# Superexchange as a rigorous lower bound: the π electrons of malonaldehyde enol with its C4–O5 bond stretched to 1.55 Å

Malonaldehyde enol (C₃H₄O₂, SMILES O=C/C=C\O, with its heavy atoms numbered from the left), with its C4–O5 bond stretched from 1.33 to 1.55 Å. Bond lengths in Å: O1–C2 1.21; C3–C4 1.34. We keep 6 electrons in 5 atom-centred combinations of RHF/6-31G orbitals, and freeze the other 32. They are 1 = p(O1), 2 = p(C2), 3 = p(C3), 4 = p(C4), 5 = p(O5). Only the Coulomb integrals (pp|qq) are kept, and the mean field of the others is included in h.

H = Σ h_pq E_pq + ½ Σ (pq|rs) (E_pq E_rs − δ_qr E_ps), where E_pq = a†_p↑ a_q↑ + a†_p↓ a_q↓. It is defined by these rounded integrals, in units of 10 millihartree, with h_pq = h_qp and (pq|rs) = (qp|rs) = (rs|pq). Any others are zero.
h11 = −170, h22 = −165, h33 = −165, h44 = −169, h55 = −204, h12 = −17, h13 = 2, h23 = −13, h24 = 1, h34 = −15, h35 = 1, h45 = −9
(11|11) = 82, (11|22) = 37, (11|33) = 21, (11|44) = 14, (11|55) = 12, (22|22) = 65, (22|33) = 32, (22|44) = 20, (22|55) = 16, (33|33) = 62, (33|44) = 33, (33|55) = 19, (44|44) = 63, (44|55) = 31, (55|55) = 78

Proved bounds are rounded outwards, and the gaps between them come from the printed numbers. Means, estimates and other approximate numbers below are rounded one at a time, so a list of them can miss its exact total in the last digit, and one that shows as zero may just be small. The bounds and gains that are used to compare choices come from unrounded coefficients, so a proof with rounded ones can differ from them. Choices that are combined are tuned again together, so their gains do not simply add.

The aim is to bound the lowest energy E of 6 electrons from below, starting from the limit of weak hopping. Write n_p = E_pp, T_pq = E_pq + E_qp and S_p for the spin in orbital p, with numbers in place of subscripts, as in T12.

## Charges, spins and hops

H = D − 17 T12 + 2 T13 − 13 T23 + T24 − 15 T34 + T35 − 9 T45,
where D depends only on the occupations. It is Σ h_pp n_p, plus (pp|pp) for each doubly occupied orbital, plus (pp|qq) n_p n_q for each p < q.

Writing the occupations of orbitals 1 to 5 in a row, D is lowest for 11112, where it is −686. If the hops t T_pq between two singly occupied orbitals lead to occupations that are higher by Δ and Δ′, second-order perturbation theory lowers their singlet by J ≈ 2t²/Δ + 2t²/Δ′. That is Anderson's superexchange, which is an estimate and not a bound.

| hop | t | rise in D | estimated J |
| --- | --- | --- | --- |
| T12 | −17 | 15 (to 20112), 58 (to 02112) | 48.50 |
| T13 | 2 | 28 (to 21012), 74 (to 01212) | 0.39 |
| T23 | −13 | 30 (to 12012), 33 (to 10212) | 21.51 |
| T24 | 1 | 41 (to 12102), 47 (to 10122) | 0.09 |
| T34 | −15 | 28 (to 11202), 31 (to 11022) | 30.59 |
| T35 | 1 | 50 (to 11211) | none |
| T45 | −9 | 40 (to 11121) | none |

## A trial state

H is small enough to diagonalize numerically, so we use the ground state to choose the total spin and up to six ways to pair the spins. Start from a spin state Φ with the occupations 11112, creating the electrons in the order of their orbitals. A bracket [pq] means that the spins of p and q are ↑↓ − ↓↑. Then mix in the hops, with amplitudes that are tuned between 0 and twice the estimate −t/Δ, and rounded:
Φ = 10[12][34] − [13][24]
X = 0.57 E12 + 0.23 E21 − 0.14 E13 + 0.29 E23 + 0.21 E32 − 0.04 E42 + 0.4 E34 + 0.31 E43 − 0.04 E35 + 0.22 E45
ψ = (1 + X + X²/2) Φ
Summing exactly over its determinants gives, for the main couplings and hops,
⟨S1·S2⟩ ≈ −0.51, ⟨S2·S3⟩ ≈ −0.05, ⟨S3·S4⟩ ≈ −0.53
⟨T12⟩ ≈ 1.58, ⟨T23⟩ ≈ 0.45, ⟨T34⟩ ≈ 1.53, ⟨T45⟩ ≈ 0.33
The hops contribute −58.96 to its energy and the rest of H −671.73, both rounded up, so E ≤ −730.69.

## Completing the square on each hop

When orbitals p and q hold two electrons, T_pq connects only their singlet |s⟩ to |20⟩ and |02⟩, each with the amplitude √2. For any α, α′ > 0 take the vectors x = α|20⟩ + √2 t|s⟩ and y = α′|02⟩ + √2 t|s⟩. The nonnegative operator xx†/α + yy†/α′ is then that part of t T_pq, plus α|20⟩⟨20| + α′|02⟩⟨02| + J|s⟩⟨s|. When they hold one or three electrons, T_pq has the eigenvalues ±1, so t T_pq + |t| ≥ 0. Altogether,
t T_pq ≥ −F(n_p, n_q) − J |s⟩⟨s|, with J = 2t²/α + 2t²/α′,
where F(2, 0) = α, F(0, 2) = α′, F = |t| when n_p + n_q is odd, and F = 0 otherwise. On singly occupied orbitals |s⟩⟨s| = ¼ − S_p·S_q.

A larger α gives a smaller J, but it is taken from the energy of the ionic occupations, which mustn't sink below the rest. So α can be about Δ, less |t| for each other hop that the transfer leaves with an odd number of electrons, plus the spin energy that the transfer destroys. Occupations with two transfers limit the sum of two α, and at a fixed sum, Σ t²/α is least with each α in proportion to |t|. These values were tuned numerically, and each J is rounded up. To allow for rounding, the tuning for a proof keeps 1.5 millihartree to spare on all the occupations but those of Φ.

| hop | Σ of the sizes of the other hops at its ends | α | α′ | J |
| --- | --- | --- | --- | --- |
| T12 | 16 | 34 | 70 | 25.26 |
| T13 | 46 | 12 | 26 | 0.98 |
| T23 | 36 | 28 | 22 | 27.44 |
| T24 | 54 | 13 | 13 | 0.31 |
| T34 | 26 | 37 | 44 | 22.39 |
| T35 | 39 | 12 | 0.23 | 8.87 |
| T45 | 17 | 130 | 4.1 | 40.76 |

A hop that has an odd number of electrons in 11112 itself would lose a whole |t| there. But its two values of F need only have a product of at least t², so move most of the cost to the other side:
T35: F(2, 1) = 5.7 and F(1, 2) = 0.18
T45: F(2, 1) = 27 and F(1, 2) = 3

Now H is at least D − Σ F plus spin terms. These are −J/4 for each hop whose orbitals are both singly occupied, and the Heisenberg model
25.26 S1·S2 + 0.98 S1·S3 + 27.44 S2·S3 + 0.31 S2·S4 + 22.39 S3·S4 + 8.87 S3·S5 + 40.76 S4·S5

## Bounding the spins

In 11112 only orbitals 1, 2, 3 and 4 have spins, so concentrate on the couplings among those, and bound each of the others by itself. Each S_p·S_q lies between −¾ and ¼, which gives about −57.29. But a spin can't satisfy all its couplings at once, so split the model into clusters and bound each whole. Three spins with the couplings a, b and c have their lowest doublet at −(a + b + c)/4 − ½ √(a² + b² + c² − ab − bc − ca), because adding (a + b + c)/4 leaves an operator whose square is constant on doublets. The formula for three spins also gives the lowest singlet of four spins, with a, b, c = J12 + J34, J13 + J24, J14 + J23 in terms of their couplings. Every level of four spins that isn't a singlet appears among the four states with one spin down.

- 25.26 S1·S2 + 0.98 S1·S3 + 27.44 S2·S3 + 0.31 S2·S4 + 22.39 S3·S4 has a, b, c = 47.65, 1.29, 27.44, so the lowest singlet is near −39.22, the lowest state with one spin down near −24.89 and the state with all spins up near 19.10. It is at least −39.23.

With −J/4 for each hop between lone spins, summed and rounded down, the spin terms in 11112 are at least −39.23 − 19.1 = −58.33.

## Checking the occupations

An empty or doubly occupied orbital has no spin, so it drops out of its clusters, and what is left of each is bounded in the same way, rounding down. What remains is a classical problem: to find the lowest total among the 45 ways to occupy the orbitals. The closest contenders are these.

| occupations | D − D(11112) | Σ F | spin terms, at least | total |
| --- | --- | --- | --- | --- |
| 11112 | 0 | 3.18 | −58.33 | −61.51 |
| 20112 | 15 | 53.18 | −22.4 | −60.58 |
| 20202 | 38 | 97.1 | 0 | −59.1 |
| 21111 | 44 | 19 | −87.22 | −62.22 |
| 20121 | 53 | 104 | −8.88 | −59.88 |
| 21021 | 56 | 115 | 0 | −59 |
| 20211 | 58 | 77.7 | −40.76 | −60.46 |
| 12021 | 60 | 119 | 0 | −59 |
| 02202 | 91 | 150.1 | 0 | −59.1 |
| 21120 | 133 | 166 | −27.44 | −60.44 |

The other 35 have totals of at least −58.23. Hence E ≥ −686 − 62.22 = −748.22.

The lower bound is at most 17.53 below the upper bound. Evaluating each nonnegative part in ψ shows where that slack lies.

| part | slack |
| --- | --- |
| the squares for T12 | 1.59 |
| the squares for T23 | 5.43 |
| the squares for T34 | 2.22 |
| the squares for T45 | 0.73 |
| the squares for the weaker hops | 2.59 |
| the bounds on the spin terms | 0.96 |
| occupations whose total isn't the lowest | 4.01 |

## Letting α depend on the other orbitals

A transfer can cost much less once other electrons have moved, and a single α has to respect the cheapest case. The least rise in D for each of the main hops between lone spins, first from 11112 and then from any occupations with one electron at each of its ends, is: T12, 15 and 6; T13, 28 and 4; T23, 30 and 1; T24, 41 and −5; T34, 28 and −12.

The other orbitals' occupations commute with T_pq, so its squares may depend on them. When they differ from those in 11112, use other values β and β′ in place of α and α′. The singlet then costs 2t²/β + 2t²/β′, and any excess over J, rounded up, becomes F(1, 1).

With everything optimized again and nothing rounded, the bound would be about −746.56 without any β. From there, using β for one hop would gain (computed, not proved): T12, 1.31; T13, 0.02; T23, 3.94; T24, 0.01; T34, 1.51. Doing it for all of these would gain 3.98. A hop can help with others though not alone, so start from all of them, and leave out each in turn, smallest gain first, if nine tenths of that total remains. Do it for T23.

| hop | α | α′ | J | β, β′ and F(1, 1) |
| --- | --- | --- | --- | --- |
| T12 | 30 | 73 | 27.19 | none |
| T13 | 6.7 | 22 | 1.56 | none |
| T23 | 47 | 51 | 13.82 | 22, 22, 16.91 |
| T24 | 10 | 16 | 0.33 | none |
| T34 | 36 | 43 | 22.97 | none |
| T35 | 21 | 0.97 | 2.16 | none |
| T45 | 122 | 4.7 | 35.8 | none |

T35: F(2, 1) = 10 and F(1, 2) = 0.1
T45: F(2, 1) = 30 and F(1, 2) = 2.7

The clusters become
- 27.19 S1·S2 + 1.56 S1·S3 + 13.82 S2·S3 + 0.33 S2·S4 + 22.97 S3·S4 has a, b, c = 50.16, 1.89, 13.82, so the lowest singlet is near −38.24, the lowest state with one spin down near −17.79 and the state with all spins up near 16.47. It is at least −38.25.

With −J/4 for each hop between lone spins, summed and rounded down, the spin terms in 11112 are at least −38.25 − 16.47 = −54.72.

| occupations | D − D(11112) | Σ F | spin terms, at least | total |
| --- | --- | --- | --- | --- |
| 11112 | 0 | 2.8 | −54.72 | −57.52 |
| 20112 | 15 | 48.8 | −22.98 | −56.78 |
| 11202 | 28 | 56.7 | −27.2 | −55.9 |
| 11022 | 31 | 59.97 | −27.2 | −56.17 |
| 10212 | 33 | 88.7 | 0 | −55.7 |
| 11121 | 40 | 62.91 | −34.56 | −57.47 |
| 21111 | 44 | 35.91 | −66.39 | −58.3 |
| 20211 | 58 | 78 | −35.8 | −55.8 |
| 02112 | 58 | 91.8 | −22.98 | −56.78 |
| 21120 | 133 | 174.91 | −13.83 | −55.74 |

The other 35 have totals of at least −55.7. Hence E ≥ −686 − 58.3 = −744.3.

The lower bound is at most 13.61 below the upper bound. Evaluating each nonnegative part in ψ shows where that slack lies.

| part | slack |
| --- | --- |
| the squares for T12 | 2.10 |
| the squares for T23 | 3.57 |
| the squares for T34 | 2.43 |
| the squares for T45 | 0.61 |
| the squares for the weaker hops | 2.37 |
| the bounds on the spin terms | 0.03 |
| occupations whose total isn't the lowest | 2.49 |
| rounding of the total and of the rows above | 0.01 |

## Result

So −744.30 ≤ E ≤ −730.69 is proved for this Hamiltonian. The window is 13.61 wide (about 136 millihartree). Diagonalizing in floating point gives E ≈ −733.36, which isn't part of the proof.

# The same method for the π electrons of malonaldehyde enol with its C4–O5 bond stretched to 3.15 Å

Malonaldehyde enol (C₃H₄O₂, SMILES O=C/C=C\O, with its heavy atoms numbered from the left), with its C4–O5 bond stretched from 1.33 to 3.15 Å. Bond lengths in Å: O1–C2 1.21; C3–C4 1.34. We keep 6 electrons in 5 atom-centred combinations of RHF/6-31G orbitals, and freeze the other 32. They are 1 = p(O1), 2 = p(C2), 3 = p(C3), 4 = p(C4), 5 = p(O5). Only the Coulomb integrals (pp|qq) are kept, and the mean field of the others is included in h.

H = Σ h_pq E_pq + ½ Σ (pq|rs) (E_pq E_rs − δ_qr E_ps), where E_pq = a†_p↑ a_q↑ + a†_p↓ a_q↓. It is defined by these rounded integrals, in units of 10 millihartree, with h_pq = h_qp and (pq|rs) = (qp|rs) = (rs|pq). Any others are zero.
h11 = −165, h22 = −157, h33 = −153, h44 = −144, h55 = −174, h12 = −17, h13 = 2, h23 = −13, h24 = 1, h34 = −15
(11|11) = 82, (11|22) = 37, (11|33) = 21, (11|44) = 14, (11|55) = 10, (22|22) = 65, (22|33) = 32, (22|44) = 20, (22|55) = 12, (33|33) = 63, (33|44) = 33, (33|55) = 13, (44|44) = 62, (44|55) = 16, (55|55) = 78

The aim is to bound the lowest energy E of 6 electrons from below, starting from the limit of weak hopping.

## Charges, spins and hops

H = D − 17 T12 + 2 T13 − 13 T23 + T24 − 15 T34,
where D depends only on the occupations. It is Σ h_pp n_p, plus (pp|pp) for each doubly occupied orbital, plus (pp|qq) n_p n_q for each p < q.

Writing the occupations of orbitals 1 to 5 in a row, D is lowest for 11112, where it is −630.

| hop | t | rise in D | estimated J |
| --- | --- | --- | --- |
| T12 | −17 | 16 (to 20112), 57 (to 02112) | 46.27 |
| T13 | 2 | 29 (to 21012), 74 (to 01212) | 0.38 |
| T23 | −13 | 30 (to 12012), 34 (to 10212) | 21.21 |
| T24 | 1 | 46 (to 12102), 41 (to 10122) | 0.09 |
| T34 | −15 | 34 (to 11202), 25 (to 11022) | 31.24 |

## A trial state

H is small enough to diagonalize numerically, so we use the ground state to choose the total spin and up to six ways to pair the spins. Start from a spin state Φ with the occupations 11112, creating the electrons in the order of their orbitals. A bracket [pq] means that the spins of p and q are ↑↓ − ↓↑. Then mix in the hops, with amplitudes that are tuned between 0 and twice the estimate −t/Δ, and rounded:
Φ = 10[12][34] − [13][24]
X = 0.56 E12 + 0.24 E21 − 0.14 E13 + 0.29 E23 + 0.22 E32 − 0.05 E42 + 0.35 E34 + 0.37 E43
ψ = (1 + X + X²/2) Φ
Summing exactly over its determinants gives, for the main couplings and hops,
⟨S1·S2⟩ ≈ −0.51, ⟨S2·S3⟩ ≈ −0.05, ⟨S3·S4⟩ ≈ −0.55
⟨T12⟩ ≈ 1.58, ⟨T23⟩ ≈ 0.46, ⟨T34⟩ ≈ 1.56
The hops contribute −56.182 to its energy and the rest of H −616.468, both rounded up, so E ≤ −672.65.

## Completing the square on each hop

These values were tuned numerically, and each J is rounded up.

| hop | Σ of the sizes of the other hops at its ends | α | α′ | J |
| --- | --- | --- | --- | --- |
| T12 | 16 | 34 | 61 | 26.48 |
| T13 | 45 | 18 | 32 | 0.7 |
| T23 | 35 | 32 | 24 | 24.65 |
| T24 | 45 | 16 | 9.3 | 0.35 |
| T34 | 16 | 42 | 39 | 22.26 |

Now H is at least D − Σ F plus spin terms. These are −J/4 for each hop whose orbitals are both singly occupied, and the Heisenberg model
26.48 S1·S2 + 0.7 S1·S3 + 24.65 S2·S3 + 0.35 S2·S4 + 22.26 S3·S4

## Bounding the spins

In 11112 only orbitals 1, 2, 3 and 4 have spins, so concentrate on the couplings among those, and bound each of the others by itself. Each S_p·S_q lies between −¾ and ¼, which gives about −55.83. But a spin can't satisfy all its couplings at once, so split the model into clusters and bound each whole.

- 26.48 S1·S2 + 0.7 S1·S3 + 24.65 S2·S3 + 0.35 S2·S4 + 22.26 S3·S4 has a, b, c = 48.74, 1.05, 24.65, so the lowest singlet is near −39.26, the lowest state with one spin down near −23.51 and the state with all spins up near 18.61. It is at least −39.27.

With −J/4 for each hop between lone spins, summed and rounded down, the spin terms in 11112 are at least −39.27 − 18.61 = −57.88.

## Checking the occupations

What remains is a classical problem: to find the lowest total among the 45 ways to occupy the orbitals. The closest contenders are these.

| occupations | D − D(11112) | Σ F | spin terms, at least | total |
| --- | --- | --- | --- | --- |
| 11112 | 0 | 0 | −57.88 | −57.88 |
| 20112 | 16 | 50 | −22.27 | −56.27 |
| 11022 | 25 | 55 | −26.48 | −56.48 |
| 20202 | 45 | 100 | 0 | −55 |
| 20022 | 46 | 100.3 | 0 | −54.3 |
| 02022 | 77 | 132 | 0 | −55 |
| 02202 | 96 | 151 | 0 | −55 |

The other 38 have totals of at least −50.48. Hence E ≥ −630 − 57.88 = −687.88.

The lower bound is at most 15.23 below the upper bound.

| part | slack |
| --- | --- |
| the squares for T12 | 2.07 |
| the squares for T23 | 4.80 |
| the squares for T34 | 2.11 |
| the squares for the weaker hops | 2.83 |
| the bounds on the spin terms | 0.61 |
| occupations whose total isn't the lowest | 2.81 |

## Letting α depend on the other orbitals

The least rise in D for each of the main hops between lone spins, first from 11112 and then from any occupations with one electron at each of its ends, is: T12, 16 and 3; T13, 29 and 5; T23, 30 and 1; T24, 41 and 11; T34, 25 and 0.

The other orbitals' occupations commute with T_pq, so its squares may depend on them. When they differ from those in 11112, use other values β and β′ in place of α and α′.

With everything optimized again and nothing rounded, the bound would be about −686.82 without any β. From there, using β for one hop would gain (computed, not proved): T12, 1.12; T13, 0.02; T23, 3.26; T24, 0.02; T34, 0.78. Doing it for all of these would gain 3.29. A hop can help with others though not alone, so start from all of them, and leave out each in turn, smallest gain first, if nine tenths of that total remains. Do it for T23.

| hop | α | α′ | J | β, β′ and F(1, 1) |
| --- | --- | --- | --- | --- |
| T12 | 30 | 71 | 27.41 | none |
| T13 | 21 | 21 | 0.77 | none |
| T23 | 48 | 52 | 13.55 | 22, 22, 17.18 |
| T24 | 10 | 10 | 0.4 | none |
| T34 | 44 | 35 | 23.09 | none |

The clusters become
- 27.41 S1·S2 + 0.77 S1·S3 + 13.55 S2·S3 + 0.4 S2·S4 + 23.09 S3·S4 has a, b, c = 50.5, 1.17, 13.55, so the lowest singlet is near −38.53, the lowest state with one spin down near −17.96 and the state with all spins up near 16.31. It is at least −38.54.

With −J/4 for each hop between lone spins, summed and rounded down, the spin terms in 11112 are at least −38.54 − 16.31 = −54.85.

| occupations | D − D(11112) | Σ F | spin terms, at least | total |
| --- | --- | --- | --- | --- |
| 11112 | 0 | 0 | −54.85 | −54.85 |
| 20112 | 16 | 46 | −23.1 | −53.1 |
| 11022 | 25 | 51 | −27.42 | −53.42 |
| 12012 | 30 | 83 | 0 | −53 |
| 11202 | 34 | 60 | −27.42 | −53.42 |
| 10212 | 34 | 87 | 0 | −53 |
| 20202 | 45 | 96 | 0 | −51 |
| 02112 | 57 | 87 | −23.1 | −53.1 |
| 02022 | 77 | 128 | 0 | −51 |

The other 36 have totals of at least −50. Hence E ≥ −630 − 54.85 = −684.85.

The lower bound is at most 12.20 below the upper bound.

| part | slack |
| --- | --- |
| the squares for T12 | 2.24 |
| the squares for T23 | 3.03 |
| the squares for T34 | 2.49 |
| the squares for the weaker hops | 2.90 |
| the bounds on the spin terms | 0.02 |
| occupations whose total isn't the lowest | 1.52 |

## Result

So −684.85 ≤ E ≤ −672.65 is proved for this Hamiltonian. The window is 12.20 wide (about 122 millihartree). Diagonalizing in floating point gives E ≈ −674.68, which isn't part of the proof.